Temple and Schur bounds for Cu₄ as a butterfly

All 4 sites are Cu²⁺ (s = 1/2). H = Σ J Sᵢ·Sⱼ over 5 bonds (model values, cm⁻¹):
J = 100 on 1–4, 2–3, 2–4
J = 70 on 1–3
J = −10 on 1–2
Bound E(S), the lowest energy of total spin S, and find the ground state's spin.

Bounds are rounded outwards (lower ones down, upper ones up), and the terms of Schur's sum are rounded up. Errors and differences come from the printed numbers.

With S(…) summing spins, H is H₀ = −10 S₁·S₂ + 100 S(1,2)·S(3,4) plus V = −30 S₁·S₃. If S(1,2) and S(3,4) have spins a and b, H₀ has Kambe's levels ε = −55 a(a+1) − 50 b(b+1) + 50 S(S+1) + 7.5. Also −30 S₁·S₃ ≥ −30×(1/2)×(1/2) = −7.5.

By Weyl, a sector's nth level is at least its nth ε − 7.5; ρ is this bound for n = 2. Its first Kambe state has ⟨H⟩ = η ≥ E, where each bond of V adds J × projection factors × the dot product of the groups it joins. V's squared elements w to other states follow from 6j symbols, and only nonzero ones are listed. Temple gives E ≥ η − Σw/(ρ − η) if η < ρ. The Schur complement gives E ≥ L if L < ρ and Σ w/(ε − 7.5 − L) ≤ η − L.

S = 1, 3 multiplets: (a, b) = (1, 1) at ε = −102.5, (1, 0) at −2.5, (0, 1) at 7.5.
  η = −102.5 − 30×(1/2)×(1/2)×(−1) = −95, and ρ = −10.
  To (1, 0) at −2.5: w = 30²×1/8 = 112.5
  To (0, 1) at 7.5: w = 30²×1/8 = 112.5
  Temple: E ≥ −95 − 225/85 ≥ −97.65.
  Schur: L = −97.45 works, as 112.5/87.45 + 112.5/97.45 ≤ 1.287 + 1.155 = 2.442 ≤ 2.45.

S = 0, 2 multiplets: (a, b) = (1, 1) at ε = −202.5, (0, 0) at 7.5.
  η = −202.5 − 30×(1/2)×(1/2)×(−2) = −187.5, and ρ = 0.
  To (0, 0) at 7.5: w = 30²×3/16 = 168.75
  Temple: E ≥ −187.5 − 168.75/187.5 ≥ −188.40.
  Schur: L = −188.4 works, as 168.75/188.4 ≤ 0.896 ≤ 0.9.

Diagonalization certifies −97.107 ≤ E(1) ≤ −97.106. Errors from that upper end, relative to η − E ≈ −95 + 97.106 = 2.106, with Schur and Ritz keeping the lowest Kambe states exactly:
  Weyl: ≥ −110 (612%)
  Temple: ≥ −97.65 (26%)
  1 state: ≥ −97.45 (16%), ≤ −95 (100%)
  2 states: ≥ −97.176 (3.3%), ≤ −96.20 (43%)
With the true second level, about −6.33, in place of ρ, Temple's formula would give −95 − 225/88.67 ≈ −97.54, an error of 21%.

For other spins Weyl gives E(2) ≥ 90 from (1, 1). So S = 0 is lowest, by between −97.107 + 187.5 = 90.393 and −97.106 + 188.4 = 91.294 cm⁻¹.